Concavity in a coupling for two electrons on a triangle with a tail

The bonds ⟨ij⟩ are 1–2, 1–3, 2–3, 3–4. An up and a down electron hop with amplitude −t, and have energy U on the same site and V on bonded sites. Bound the lowest eigenvalue E(U) over the whole range given, and at its midpoint the ground-state mean O of dH/dU, which is the projector on sharing a site.
  (a) t = 3; V = −1; 3 ≤ U ≤ 9
  (b) t = 1; V = 2; −3 ≤ U ≤ −1
  (c) t = 1; V = −1; 2 ≤ U ≤ 6

Bounds are rounded outwards (lower ones down, upper ones up). Percentages come from the rounded numbers as printed.

(a) Let ψ depend on the particles' sites, in the order named. No off-diagonal element is positive, so by Perron–Frobenius some ground state is nonnegative and has every symmetry. Up to the site permutation (1 2), and exchanging the electrons, the amplitudes (with their weights) are ψ₁ on [1,1] (2), ψ₂ on [1,2] (2), ψ₃ on [1,3] (4), ψ₄ on [1,4] (4), ψ₅ on [3,3] (1), ψ₆ on [3,4] (2), ψ₇ on [4,4] (1). The weight w counts the configurations that share an amplitude. H is symmetric for the squared norm Σ wψ², and ⟨H⟩ = Σ wψ(Hψ)/Σ wψ². On the amplitudes, H acts as
  (Hψ)₁ = Uψ₁ − 6ψ₂ − 6ψ₃
  (Hψ)₂ = −6ψ₁ − ψ₂ − 6ψ₃
  (Hψ)₃ = −3ψ₁ − 3ψ₂ − 4ψ₃ − 3ψ₄ − 3ψ₅
  (Hψ)₄ = −3ψ₃ − 3ψ₄ − 3ψ₆
  (Hψ)₅ = −12ψ₃ + Uψ₅ − 6ψ₆
  (Hψ)₆ = −6ψ₄ − 3ψ₅ − ψ₆ − 3ψ₇
  (Hψ)₇ = −6ψ₆ + Uψ₇

For any positive ψ, the lowest level is a weighted average of the entry-by-entry ratios Hψ/ψ, as the overlap of ψ with that nonnegative ground state shows. So the least ratio is a lower bound (Barta). Barta's bound at the two ends:
  at U = 3, ψ = (9, 11, 13, 6, 13, 7, 3) gives Hψ = (−117, −143, −169, −78, −159, −91, −33) and E ≥ −13
  at U = 9, ψ = (32, 51, 60, 31, 44, 32, 10) gives Hψ = (−378, −603, −714, −369, −516, −380, −102) and E ≥ −369/31 ≥ −11.91
A minimum of linear functions is concave, so in between E lies above the chord through these bounds: E ≥ −13.543 + 0.181U, with its left end kept and its slope rounded down.

The trial state (7, 10, 12, 6, 10, 6, 2) gives
  E ≤ [−1848 − 2480 − 7056 − 1728 − 1800 − 936 − 72 + (98 + 100 + 4)U]/(98 + 200 + 576 + 144 + 100 + 72 + 4) = (−15920 + 202U)/1194,
so −12.457 ≤ E(6) ≤ −12.31. The midpoint's ground state is a trial state at both ends, so E(midpoint ± s) ≤ E(midpoint) ± sO. Thus (−11.91 + 12.31)/3 ≤ O ≤ (−12.31 + 13)/3, or 0.133 ≤ O ≤ 0.230. Numerically (uncertified) E(6) ≈ −12.323 and O ≈ 0.172, so the range is 56% of |O|.

(b) Now
  (Hψ)₁ = Uψ₁ − 2ψ₂ − 2ψ₃
  (Hψ)₂ = −2ψ₁ + 2ψ₂ − 2ψ₃
  (Hψ)₃ = −ψ₁ − ψ₂ + ψ₃ − ψ₄ − ψ₅
  (Hψ)₄ = −ψ₃ − ψ₄ − ψ₆
  (Hψ)₅ = −4ψ₃ + Uψ₅ − 2ψ₆
  (Hψ)₆ = −2ψ₄ − ψ₅ + 2ψ₆ − ψ₇
  (Hψ)₇ = −2ψ₆ + Uψ₇

Barta's bound at the two ends:
  at U = −3, ψ = (34, 15, 18, 8, 50, 12, 13) gives Hψ = (−168, −74, −89, −38, −246, −55, −63) and E ≥ −89/18 ≥ −4.95
  at U = −1, ψ = (41, 25, 30, 18, 58, 19, 14) gives Hψ = (−151, −92, −112, −67, −216, −70, −52) and E ≥ −56/15 ≥ −3.74
The chord gives E ≥ −3.135 + 0.605U.

The trial state (10, 5, 6, 3, 14, 4, 3) gives
  E ≤ [−440 − 220 − 624 − 156 − 448 − 120 − 24 + (200 + 196 + 9)U]/(200 + 50 + 144 + 36 + 196 + 32 + 9) = (−2032 + 405U)/667,
so −4.345 ≤ E(−2) ≤ −4.26. The ends then give (−3.74 + 4.26) ≤ O ≤ (−4.26 + 4.95), or 0.520 ≤ O ≤ 0.690. Numerically E(−2) ≈ −4.264 and O ≈ 0.604, so the range is 28% of |O|.

(c) Now
  (Hψ)₁ = Uψ₁ − 2ψ₂ − 2ψ₃
  (Hψ)₂ = −2ψ₁ − ψ₂ − 2ψ₃
  (Hψ)₃ = −ψ₁ − ψ₂ − 2ψ₃ − ψ₄ − ψ₅
  (Hψ)₄ = −ψ₃ − ψ₄ − ψ₆
  (Hψ)₅ = −4ψ₃ + Uψ₅ − 2ψ₆
  (Hψ)₆ = −2ψ₄ − ψ₅ − ψ₆ − ψ₇
  (Hψ)₇ = −2ψ₆ + Uψ₇

Barta's bound at the two ends:
  at U = 2, ψ = (30, 46, 53, 22, 40, 26, 8) gives Hψ = (−138, −212, −244, −101, −184, −118, −36) and E ≥ −106/23 ≥ −4.61
  at U = 6, ψ = (18, 42, 49, 23, 24, 24, 5) gives Hψ = (−74, −176, −205, −96, −100, −99, −18) and E ≥ −88/21 ≥ −4.20
The chord gives E ≥ −4.815 + 0.1025U.

The trial state (4, 8, 9, 4, 5, 4, 1) gives
  E ≤ [−272 − 544 − 1404 − 272 − 220 − 144 − 8 + (32 + 25 + 1)U]/(32 + 128 + 324 + 64 + 25 + 32 + 1) = (−2864 + 58U)/606,
so −4.405 ≤ E(4) ≤ −4.34. The ends then give (−4.2 + 4.34)/2 ≤ O ≤ (−4.34 + 4.61)/2, or 0.070 ≤ O ≤ 0.135. Numerically E(4) ≈ −4.346 and O ≈ 0.102, so the range is 64% of |O|.